Three lower bounds compared for a Hulthén potential with exponential terms

(a) A particle in three dimensions has H = −∇² + V with V = −6/(e^r − 1) + 2e^(−r) + 4e^(−2r) (ħ²/2m = 1). E₀ is its lowest energy. Bound E₀ by a solvable potential, by a factorization and by Temple's inequality.
(b) As in (a), with V = −6/(e^r − 1) + 2e^(−r) + 10e^(−2r).

Bounds are rounded outwards (lower ones down, upper ones up), and energy variances are rounded up. Gaps, percentages and ratios of misses come from the rounded numbers as printed.

(a) The ground state has no node, so work among s states. On u = rψ, with u(0) = 0, H acts as −u″ + Vu. Put z = 1 − e^(−r) ∈ (0, 1), so that z′ = 1 − z and V = −6/z + 12 − 10z + 4z².

The Hulthén potential V₀ = −6/z has levels eₙ = −(6 + (n + 1)²)²/(2n + 2)² while (n + 1)² < 6, and a continuum from −6. Since
  V − V₀ − 6 = 6 − 10z + 4z² = (1 − z)(6 − 4z) ≥ 0
min–max gives E₀ ≥ −49/4 + 6 = −25/4.

For real W(r), integrating ‖u′ + Wu‖² by parts gives H = A†A + U, with A = d/dr + W and U = V + W′ − W² (it is enough to treat u that vanish near r = 0). As A†A ≥ 0, E₀ ≥ inf U, and a number lies under U if the difference can be written with no negative term. With W = a/z + b + kz, U = −(a² + a)/z² + (−2ab + a − 6)/z − 2ak − b² + k + 12 − (2bk + k + 10)z + (4 − k²)z², and inf U is largest near a = −0.994, b = 3.44 and k = −0.801. For W = −99/(100z) + 343/100 − 4z/5,
  W′ = 99/(100z²) − 99/(100z) − 4/5 + 4z/5 and W² = 9801/(10000z²) − 33957/(5000z) + 133489/10000 − 686z/125 + 16z²/25
  U = 99/(10000z²) − 993/(5000z) − 21489/10000 − 464z/125 + 84z²/25
  z²(U + 177/50) = 99/10000 − 993z/5000 + 13911z²/10000 − 464z³/125 + 84z⁴/25 = (84/25)(z² − 58z/105 + 1/20)² + (169/6000)(z − 3/13)² + 3z²/1750 ≥ 0
so E₀ ≥ −177/50 = −3.54.

Let E₁ be the bottom of the rest of the spectrum in this sector. With the same comparison to V₀ = −6/z, min–max gives E₁ ≥ −25/4 + 6 = −1/4. If E₁ ≥ ρ, then (H − E₀)(H − ρ) ≥ 0, so a state of mean energy η < ρ and variance σ² gives Temple's bounds η − σ²/(ρ − η) ≤ E₀ ≤ η.

For u = (1 − z/3)φ with φ = z e^(−2r), (H + 3)u = (−1/(3z) + 10/3 − 29z/3 + 22z²/3 − 4z³/3)φ. Averaging over the normalized φ², ⟨zⁿ⁺¹⟩/⟨zⁿ⟩ = (n + 3)/(n + 7), so ⟨1/z²⟩ = 15, ⟨1/z⟩ = 3, ⟨z⟩ = 3/7, ⟨z²⟩ = 3/14, ⟨z³⟩ = 5/42, ⟨z⁴⟩ = 1/14, ⟨z⁵⟩ = 1/22 and ⟨z⁶⟩ = 1/33. Then
  ‖u‖² = ⟨1 − 2z/3 + z²/9⟩ = 1 − 2/7 + 1/42 = 31/42
  (u, (H + 3)u) = ⟨−1/(3z) + 31/9 − 97z/9 + 95z²/9 − 34z³/9 + 4z⁴/9⟩ = −1 + 31/9 − 97/21 + 95/42 − 85/189 + 2/63 = −125/378
  ‖(H + 3)u‖² = ⟨1/(9z²) − 20/(9z) + 158/9 − 208z/3 + 1289z²/9 − 452z³/3 + 716z⁴/9 − 176z⁵/9 + 16z⁶/9⟩ = 5/3 − 20/3 + 158/9 − 208/7 + 1289/42 − 1130/63 + 358/63 − 8/9 + 16/297 = 263/594
so η = −3 + (−125/378)/(31/42) = −962/279 and σ² = (263/594)/(31/42) − (125/279)² < 0.4. Thus E₀ ≥ −962/279 − 0.4/(−1/4 + 962/279) > −3.574.

So −3.540 ≤ E₀ ≤ −3.448, a gap of 2.7% of the binding energy. Numerically (uncertified) E₀ ≈ −3.4601. On the same scale the lower bounds −6.250, −3.540 and −3.574 miss it by 81%, 2.3% and 3.3%, and the upper by 0.35%. Here the factorization comes 0.1139/0.0799 ≈ 1.4 times closer than Temple's inequality.

(b) Put z = 1 − e^(−r) ∈ (0, 1), so that z′ = 1 − z and V = −6/z + 18 − 22z + 10z².

The Hulthén potential V₀ = −6/z has levels eₙ = −(6 + (n + 1)²)²/(2n + 2)² while (n + 1)² < 6, and a continuum from −6. Since
  V − V₀ − 6 = 12 − 22z + 10z² = (1 − z)(12 − 10z) ≥ 0
min–max gives E₀ ≥ −49/4 + 6 = −25/4.

With W = a/z + b + kz, U = −(a² + a)/z² + (−2ab + a − 6)/z − 2ak − b² + k + 18 − (2bk + k + 22)z + (10 − k²)z², and inf U is largest near a = −0.977, b = 3.30 and k = −1.66. For W = −24/(25z) + 82/25 − 43z/25,
  W′ = 24/(25z²) − 24/(25z) − 43/25 + 43z/25 and W² = 576/(625z²) − 3936/(625z) + 8788/625 − 7052z/625 + 1849z²/625
  U = 24/(625z²) − 414/(625z) + 1387/625 − 5623z/625 + 4401z²/625
  z²(U + 43/25) = 24/625 − 414z/625 + 2462z²/625 − 5623z³/625 + 4401z⁴/625 = (z − 1/2)²[(4401/625)(z − 611/4401)² + 20/4401] + (1/12)(z − 1/5)² ≥ 0
so E₀ ≥ −43/25 = −1.72.

With the same comparison to V₀ = −6/z, min–max gives E₁ ≥ −25/4 + 6 = −1/4.

For u = φ = z e^(−2r), (H − 9)u = (−1/z − 22z + 10z²)φ. Averaging over the normalized φ², ⟨zⁿ⁺¹⟩/⟨zⁿ⟩ = (n + 3)/(n + 7), so ⟨1/z²⟩ = 15, ⟨1/z⟩ = 3, ⟨z⟩ = 3/7, ⟨z²⟩ = 3/14, ⟨z³⟩ = 5/42 and ⟨z⁴⟩ = 1/14. Then
  (u, (H − 9)u) = ⟨−1/z − 22z + 10z²⟩ = −3 − 66/7 + 15/7 = −72/7
  ‖(H − 9)u‖² = ⟨1/z² + 44 − 20z + 484z² − 440z³ + 100z⁴⟩ = 15 + 44 − 60/7 + 726/7 − 1100/21 + 50/7 = 2287/21
so η = 9 − 72/7 = −9/7 and σ² = 2287/21 − (72/7)² = 457/147. Thus E₀ ≥ −9/7 − (457/147)/(−1/4 + 9/7) = −373/87 > −4.29.

So −1.72 ≤ E₀ ≤ −1.28, a gap of 30% of the binding energy. Numerically (uncertified) E₀ ≈ −1.466. On the same scale the lower bounds −6.25, −1.72 and −4.29 miss it by 326%, 17% and 193%, and the upper by 13%. Here the factorization comes 2.824/0.254 ≈ 11 times closer than Temple's inequality.